Making a bootstrap see the offset charge of two capacitively coupled Josephson junctions

Superconducting islands 1 and 2 and the ground, 0, are joined by the junctions 1–2 and 2–0. A junction of the default area, 1, has capacitance C and Josephson energy 1, in units of e²/2C. A further capacitance 0.5C joins 1–0. H = 4(n − g)ᵀc⁻¹(n − g) + V, where c is the capacitance matrix in units of C, nⱼ = −i ∂/∂φⱼ counts Cooper pairs, with no cut-off, the offset charges are g = (0.2, 0.75), and
  V = −cos φ₂ − cos(φ₁ − φ₂).
Bound the ground energy E₀.

Bounds, including those on the charging energy, ε and the shift, are rounded outwards (lower ones down, upper ones up). Gaps and percentages come from the printed numbers.

Here c = [1.5, −1; −1, 2], so the charging energy at g = 0 is 4n₁² + 4n₁n₂ + 3n₂². With the offsets it is 4n₁² + 4n₁n₂ + 3n₂² − 4.6n₁ − 5.3n₂ + 2.4475. With uⱼ = exp(iφⱼ), n − g has the same commutators as n, so squares alone can't prove more than the ground energy at g = 0. But charges are integers, which makes each of these products P nonnegative:
  n₁(n₁ − 1), n₂(n₂ − 1), (n₁ + n₂)(n₁ + n₂ − 1), (n₁ − n₂)(n₁ − n₂ + 1)

Subtracting
  0.5n₁(n₁ − 1) + 0.2n₂(n₂ − 1)
leaves the charging energy 3.5n₁² + 4n₁n₂ + 2.8n₂² − 4.1n₁ − 5.1n₂ + 2.4475, which is at least 0.0999 for all real n. Its offset can only raise the energy, so E₀ ≥ 0.0999 + min ε, where ε is the local energy of any exp F under 3.5n₁² + 4n₁n₂ + 2.8n₂² + V. Take
  F = 0.26 cos φ₂ + 0.3 cos(φ₁ − φ₂)
  ∂₁F = −0.3 sin(φ₁ − φ₂)
  ∂₂F = −0.26 sin φ₂ + 0.3 sin(φ₁ − φ₂)
  ε = −0.19814 − 0.0624 cos φ₁ − 0.272 cos φ₂ − 0.31 cos(φ₁ − φ₂) + 0.09464 cos 2φ₂ + 0.0624 cos(φ₁ − 2φ₂) + 0.1035 cos(2φ₁ − 2φ₂)
A sum of squares proves ε ≥ −0.69, so E₀ ≥ −0.5901. With more harmonics,
  F = 0.03 cos φ₁ + 0.33 cos φ₂ + 0.39 cos(φ₁ − φ₂) − 0.01 cos 2φ₂ − 0.01 cos(φ₁ − 2φ₂) − 0.01 cos(2φ₁ − 2φ₂)
  ε = −0.330305 + 0.0007 cos φ₁ − 0.06298 cos φ₂ + 0.001255 cos 2φ₁ + 0.02604 cos(φ₁ + φ₂) − 0.09298 cos(φ₁ − φ₂) + 0.04031 cos 2φ₂ + 0.02283 cos(2φ₁ − φ₂) − 0.0012 cos(φ₁ + 2φ₂) + 0.03806 cos(φ₁ − 2φ₂) − 0.01848 cos 3φ₂ + 0.083065 cos(2φ₁ − 2φ₂) − 0.01812 cos(φ₁ − 3φ₂) + 0.00056 cos 4φ₂ − 0.0009 cos(3φ₁ − 2φ₂) − 0.01737 cos(2φ₁ − 3φ₂) + 0.00072 cos(φ₁ − 4φ₂) − 0.01794 cos(3φ₁ − 3φ₂) + 0.000655 cos(2φ₁ − 4φ₂) + 0.00062 cos(3φ₁ − 4φ₂) + 0.00046 cos(4φ₁ − 4φ₂)
Now ε ≥ −0.5, so E₀ ≥ −0.4001. On the charge states (−1, 2), (0, 0), (0, 1), (0, 2), (1, 0),
  H = [4.4475, 0, −0.5, 0, 0; 0, 2.4475, −0.5, 0, 0; −0.5, −0.5, 0.1475, −0.5, −0.5; 0, 0, −0.5, 3.8475, 0; 0, 0, −0.5, 0, 1.8475],
and the vector (0.11, 0.19, 1, 0.12, 0.25) gives E₀ ≤ −0.186.

Level L imposes ⟨O†O⟩ ≥ 0 on products of up to L of V's exponentials, or up to L − 1 and one charge, and ⟨O†PO⟩ ≥ 0 on products of up to L − 1. The duals are checked exactly. The gap is the distance to the best upper bound, relative to the shift E₀(g) − E₀(0) ≈ 0.110.

L | free moments | lower bound without P | with P | gap | seconds
1 | 15 | −0.54 | −0.49 | 2.5 | 0.03
2 | 67 | −0.327 | −0.223 | 0.11 | 0.1
3 | 167 | −0.32042 | −0.21073 | 0.0023 | 2
4 | 315 | −0.3202936 | −0.2104810 | 5.2×10⁻⁵ | 20

A trial state with all |nⱼ| ≤ 15 gives E₀ ≤ −0.2104753. At g = 0, the last bound without P and a similar trial state put E₀(0) in [−0.3202936, −0.3202912], so the shift lies in [0.1098102, 0.1098183]. At level 2 the heaviest term with P is about 1.1 O†PO, with P = n₁(n₁ − 1) and O ≈ 1 − 0.1u₂⁻¹ − 0.1u₁⁻¹u₂, rounded to tenths and without any smaller terms.

kept at level 3 (selected cases) | lower bound | part of the full gain
no P | −0.3205 | 0%
only ⟨P⟩ ≥ 0 | −0.2726 | 43.7%
⟨O†PO⟩ with up to one exponential | −0.2129 | 98.1%
only single islands' P | −0.2109 | 99.91%
only P = n₁(n₁ − 1) | −0.2350 | 77.9%
only P = n₂(n₂ − 1) | −0.2285 | 83.9%
only P = (n₁ + n₂)(n₁ + n₂ − 1) | −0.3150 | 5.0%
everything | −0.2108 | 100%

The last optimum without P has ⟨n⟩ = g, and its least ⟨P⟩ is ⟨n₁(n₁ − 1)⟩ = −0.11, which no integer charge allows.

As the first offset varies, with the products P shifted to follow it:

g₁ | E₀, from level 3 and a trial state
0 | [−0.18023, −0.17997]
0.4 | [−0.01093, −0.01056]
0.6 | [0.2293, 0.2314]
0.8 | [0.06216, 0.06268]